Freezing one spin at a time: a lower bound for a 16-site piece of the square lattice in the Hubbard model

The sites, with one orbital each, lie on a square grid:

 1   2
 3   4   5   6
 7   8   9  10  11
            12  13  14
                15  16

The 21 nearest-neighbour bonds are 1–2, 3–4–5–6, 7–8–9–10–11, 12–13–14, 15–16, 1–3, 2–4, 3–7, 4–8, 5–9, 6–10, 10–12, 11–13, 13–15 and 14–16. The Hamiltonian is H = −Σ tᵢⱼhᵢⱼ + U Σ nᵢ↑nᵢ↓, where hᵢⱼ = Σσ (c†ᵢσ cⱼσ + h.c.) hops along a bond. The hopping tᵢⱼ is 0.5 on 14–16 and 15–16, and 1 on the other bonds, with U = 6.

We bound E₀, the lowest energy of this finite lattice model with eight electrons, from below using only 16×16 matrices.

Bounds are rounded outwards (lower ones down, upper ones up), unless marked “about”. Gaps and percentages come from the printed numbers.

The one-electron levels are ±2.862, ±2.408, ±1.787, ±1.118, ±0.932, ±0.404, ±0.193 and 0 (twice), so eight free electrons close a shell below a gap of 0.186. Minimizing the one-body part and the interaction separately gives about −16.35. From above, the best determinant found, with Sᶻ = 1, gives −11.080 and a matrix-product state of bond dimension 200 gives E₀ ≤ −13.066, a correlation energy of 1.986.

Every multiplet has a state with four electrons of each spin. Write H = H↑ + H↓, where H↑ has the up spins' one-body terms and half of the interaction. The down electrons don't move in H↑ (a Falicov–Kimball model), so its minimum is found by freezing them on four sites, raising those by 3, and filling the lowest four levels. H↓ has the same minimum. There are 1,820 patterns, in 1,158 symmetry classes, and all were bounded in interval arithmetic in 0.07 s. These are the lowest eight and the highest two. A bond is cut if just one of its ends holds a frozen electron.

frozen on | equivalent patterns | bonds cut | moving electrons there | energy ≥
{11, 14, 15, 16} | 2 | 4 | 0.09 | −7.5241
{6, 14, 15, 16} | 1 | 4 | 0.07 | −7.5158
{1, 14, 15, 16} | 1 | 4 | 0.08 | −7.4543
{7, 14, 15, 16} | 1 | 4 | 0.08 | −7.4540
{2, 14, 15, 16} | 1 | 4 | 0.08 | −7.4504
{3, 14, 15, 16} | 1 | 5 | 0.10 | −7.4277
{9, 14, 15, 16} | 1 | 5 | 0.10 | −7.4067
{7, 11, 14, 16} | 4 | 6 | 0.10 | −7.3948
{3, 8, 10, 13} | 1 | 14 | 0.41 | −5.7544
{5, 8, 10, 13} | 1 | 14 | 0.45 | −5.6955

With {11, 14, 15, 16} frozen, the filled levels are −2.826, −2.149, −1.466 and −1.083, and the next is −0.597. Before rounding, the filled levels add up to the table's first energy, so E₀ ≥ 2×(−7.5241) = −15.0482. That closes 40% of the distance from −16.35 to the upper bound and leaves 100% of the correlation energy.

Nothing yet makes the frozen and the moving electrons share one density, as the two spins do at Sᶻ = 0 in any multiplet. Adding Σ wᵢ(nᵢ↑ − nᵢ↓) to H↑ and subtracting it from H↓ leaves H unchanged, and keeps the halves mirror images. A moving electron now pays wᵢ and a frozen one −wᵢ. The table gives mean densities per spin and site for the pattern above, each rounded on its own, and tuned values of w, with w₁ = 0.

equivalent sites | frozen | moving | trial state | w
1 | 0 | 0.32 | 0.25 | 0
2 | 0 | 0.32 | 0.26 | −0.06
3 | 0 | 0.28 | 0.26 | 0.03
4 | 0 | 0.28 | 0.26 | 0.13
5 | 0 | 0.33 | 0.27 | 0.13
6 | 0 | 0.26 | 0.23 | −0.15
7 | 0 | 0.36 | 0.26 | −0.05
8 | 0 | 0.41 | 0.26 | 0.06
9 | 0 | 0.29 | 0.25 | −0.01
10 | 0 | 0.32 | 0.29 | 0.26
11, 12 | 1/2 | 0.19 | 0.22 | −0.13
13 | 0 | 0.42 | 0.31 | 0.26
14, 15 | 1 | 0.02 | 0.21 | −0.14
16 | 1 | 0.001 | 0.21 | −0.3

lowest patterns now | bonds cut | filled levels' sum ≥ | Σw over the pattern | energy ≥
{1, 2, 4, 5} | 5 | −6.7349 | 0.2 | −6.9349
{1, 2, 8, 9} | 6 | −6.9447 | −0.01 | −6.9347
{1, 2, 3, 4} | 3 | −6.8295 | 0.1 | −6.9295
{4, 10, 11, 12} | 8 | −6.7993 | 0.13 | −6.9293
{1, 2, 4, 8} | 5 | −6.7977 | 0.13 | −6.9277
{13, 14, 15, 16} | 2 | −7.2461 | −0.32 | −6.9261

So E₀ ≥ 2×(−6.9349) = −13.8698, and the gap shrinks by 59%, to 40% of the correlation energy. For other U and electron numbers N the same steps give:

U | N | a lowest pattern at w = 0 | bonds cut | E₀ ≥ | with tuned w | E₀ ≤ (determinant)
−4 | 8 | {3, 5, 10, 13} | 14 | −25.116 | −24.459 | −22.560
0.5 | 8 | {11, 14, 15, 16} | 4 | −16.124 | −15.851 | −15.779
2 | 8 | {11, 14, 15, 16} | 4 | −15.651 | −14.915 | −14.207
4 | 8 | {11, 14, 15, 16} | 4 | −15.274 | −14.237 | −12.428
8 | 8 | {6, 14, 15, 16} | 4 | −14.913 | −13.650 | −10.337
16 | 8 | {6, 14, 15, 16} | 4 | −14.694 | −13.295 | −9.703
6 | 2 | {16} | 2 | −5.723 | −5.497 | −5.308
6 | 4 | {14, 16} | 2 | −10.421 | −9.801 | −8.871
6 | 6 | {14, 15, 16} | 2 | −13.500 | −12.417 | −10.570
6 | 10 | {6, 11, 14, 15, 16} | 6 | −15.480 | −13.874 | −10.741
6 | 12 | {6, 11, 12, 14, 15, 16} | 8 | −14.637 | −13.051 | −9.627
6 | 14 | {6, 7, 11, 12, 14, 15, 16} | 10 | −12.533 | −11.344 | −7.854